Contact forces on a line: energy bounds for ABC with masses 6 : 1 : 1

Particles on a continuous line, at zero total momentum, have H = Σpᵢ²/2mᵢ − Σgᵢⱼ δ(xᵢ − xⱼ), with ħ = 1, masses m_A = 6, m_B = 1 and m_C = 1, and couplings g_AC = 2, g_BC = 1 and g_AB = 1, 2 or 5. Bound the bottom E of the spectrum of ABC, and test its stability.

Bounds given as decimals are rounded outwards (lower ones down, upper ones up), and decimal values of ε down. Percentages come from the printed numbers.

Pairs. If the kinetic energy is shared out as Σaᵢⱼpᵢⱼ², with pᵢⱼ conjugate to xᵢ − xⱼ, each attractive pair contributes at least −g²/4a. With μ the reduced mass, the naive a = 1/(4μ) drops the pairs' overall motion, and Hall and Post's a = (mᵢ + mⱼ)/(2μΣm) does not. Their optimized version also mixes spectators' momenta into each pᵢⱼ (particles are numbered alphabetically). Percentages are gaps to the best upper bound, relative to its size.
For g_AB = 1, the attractive pairs AB, AC and BC get a = (7/24, 7/24, 1/2) and E ≥ −6/7 − 24/7 − 1/2 = −67/14 (63%), or a = (49/96, 49/96, 1/4) and E ≥ −24/49 − 96/49 − 1 = −169/49 (18%). With p₁₂ = (p₁ − p₂)/2 + (13/35)p₃, p₁₃ = (p₁ − p₃)/2 + (5/19)p₂ and p₂₃ = (p₂ − p₃)/2 − (8/45)p₁, the shares can be a = (0.3639, 0.5345, 0.4123), rounded down, and E ≥ −3.165 (8.1%).
For g_AB = 2, the attractive pairs AB, AC and BC get a = (7/24, 7/24, 1/2) and E ≥ −24/7 − 24/7 − 1/2 = −103/14 (64%), or a = (49/96, 49/96, 1/4) and E ≥ −96/49 − 96/49 − 1 = −241/49 (9.5%). With p₁₂ = (p₁ − p₂)/2 + (1/3)p₃, p₁₃ = (p₁ − p₃)/2 + (1/3)p₂ and p₂₃ = (p₂ − p₃)/2, the shares can be a = (0.48979, 0.48979, 0.31972), rounded down, and E ≥ −4.866 (8.3%).
For g_AB = 5, the attractive pairs AB, AC and BC get a = (7/24, 7/24, 1/2) and E ≥ −150/7 − 24/7 − 1/2 = −355/14 (82%), or a = (49/96, 49/96, 1/4) and E ≥ −600/49 − 96/49 − 1 = −745/49 (9.2%). With p₁₂ = (p₁ − p₂)/2 + (1/3)p₃, p₁₃ = (p₁ − p₃)/2 + (9/20)p₂ and p₂₃ = (p₂ − p₃)/2 + (7/24)p₁, the shares can be a = (0.5732, 0.4378, 0.2067), rounded down, and E ≥ −14.40 (3.5%).

Orderings. Cut space into the orderings of the particles, and split each contact's g into shares y and y′ for the two orderings that meet there. In one ordering, give the particles numbers u that step up by y from left to right. Completing the squares |∂ᵢΨ + 2mᵢuᵢΨ|², with Σmu shifted to 0, absorbs those shares and leaves the energy ε = −2[Σmu² − (Σmu)²/Σm], so E ≥ min ε. One choice is y = g/2. Another is Barta's, 2mᵢuᵢ = −∂ᵢ ln ψ for ψ = exp(−Σκᵢⱼ|xᵢ − xⱼ|) with κ = μg, and then ε is ψ's local energy. Mirror images are counted together.
For g_AB = 1, κ = 6/7 (AB), 12/7 (AC) and 1/2 (BC).
ordering | ε for y = g/2 | 2mu from ψ | its ε
ABC | −31/16 | −18/7, 5/14, 31/14 | −3.067
ACB | −79/16 | −18/7, 17/14, 19/14 | −2.210
BAC | −39/16 | −19/14, −6/7, 31/14 | −3.434
Halving is limited by ACB, where u = (0, 1, 3/2) and E ≥ −2[13/4 − (5/2)²/8] = −79/16 (69%). Barta's choice is limited by BAC, and gives E ≥ −3.434 (17%).
For g_AB = 2, κ = 12/7 (AB), 12/7 (AC) and 1/2 (BC).
ordering | ε for y = g/2 | 2mu from ψ | its ε
ABC | −79/16 | −24/7, 17/14, 31/14 | −4.169
ACB | −79/16 | −24/7, 17/14, 31/14 | −4.169
BAC | −4 | −31/14, 0, 31/14 | −4.904
Halving is limited by ABC, where u = (0, 1, 3/2) and E ≥ −2[13/4 − (5/2)²/8] = −79/16 (9.9%). Barta's choice is limited by BAC, and gives E ≥ −4.904 (9.1%).
For g_AB = 5, κ = 30/7 (AB), 12/7 (AC) and 1/2 (BC).
ordering | ε for y = g/2 | 2mu from ψ | its ε
ABC | −367/16 | −6, 53/14, 31/14 | −12.62
ACB | −79/16 | −6, 17/14, 67/14 | −15.19
BAC | −223/16 | −67/14, 18/7, 31/14 | −14.46
Halving is limited by ABC, where u = (0, 5/2, 3) and E ≥ −2[61/4 − (11/2)²/8] = −367/16 (65%). Barta's choice is limited by ACB, and gives E ≥ −15.19 (9.1%).

Best shares. Maximizing min ε, with y + y′ ≥ g at each contact, is a convex problem, whose solution is rounded here. The last column compares its multipliers with the orderings' probabilities in the best one-term trial state, each rounded so that they add up to 1. For g_AB = 1:
ordering | y | ε | probability
ABC | 0.411, 0.878 | −2.939 | 0.232 / 0.226
ACB | 0.926, 0.122 | −2.938 | 0.312 / 0.339
BAC | 0.589, 1.074 | −2.942 | 0.456 / 0.435
So E ≥ −2.942, and with six decimals in y, E ≥ −2.940 (0.41%, 0.05 s).
For g_AB = 2:
ordering | y | ε | probability
ABC | 0.94, 0.5 | −4.499 | 0.271 / 0.279
ACB | 0.94, 0.5 | −4.499 | 0.272 / 0.278
BAC | 1.06, 1.06 | −4.495 | 0.457 / 0.443
So E ≥ −4.499, and with six decimals in y, E ≥ −4.4966 (0.069%, 0.01 s).
For g_AB = 5:
ordering | y | ε | probability
ABC | 2.469, −0.707 | −13.93 | 0.345 / 0.359
ACB | 1.063, 1.707 | −13.94 | 0.186 / 0.175
BAC | 2.531, 0.937 | −13.94 | 0.469 / 0.466
So E ≥ −13.94, and with six decimals in y, E ≥ −13.931 (0.086%, 0.01 s).

Upper bounds. The state exp(−Σ c × gap between neighbours) is continuous if each rate c depends only on the two groups that the gap separates, and an ordering then has weight Π1/c, as does its mirror image.
For g_AB = 1, ψ has c = 18/7 (A|BC), 19/14 (B|AC) and 31/14 (C|AB), and the weighted mean of its unrounded ε gives E ≤ −2.911. Rates (2.7, 1.4, 2.1) give −2.921, and a sum of six such terms gives −2.928 (0.5 s).
For g_AB = 2, ψ has c = 24/7 (A|BC), 31/14 (B|AC) and 31/14 (C|AB), and the weighted mean of its unrounded ε gives E ≤ −4.488. Rates (3.5, 2.2, 2.2) give −4.4914, and a sum of six such terms gives −4.4935 (0.6 s).
For g_AB = 5, ψ has c = 6 (A|BC), 67/14 (B|AC) and 31/14 (C|AB), and the weighted mean of its unrounded ε gives E ≤ −13.90. Rates (6.1, 4.7, 2.3) give −13.914, and a sum of six such terms gives −13.919 (0.8 s).

Result. The same method bounds the fragments, whose energies are the break-up thresholds. For g_AB = 1, −2.940 ≤ E ≤ −2.928. The thresholds obey E(AC) ≥ −12/7, E(AB) ≥ −3/7 and E(BC) ≥ −1/4, so ABC is stable by at least 1.2. For g_AB = 2, −4.4966 ≤ E ≤ −4.4935. The thresholds obey E(AB) ≥ −12/7, E(AC) ≥ −12/7 and E(BC) ≥ −1/4, so ABC is stable by at least 2.7. For g_AB = 5, −13.931 ≤ E ≤ −13.919. The thresholds obey E(AB) ≥ −75/7, E(AC) ≥ −12/7 and E(BC) ≥ −1/4, so ABC is stable by at least 3.2.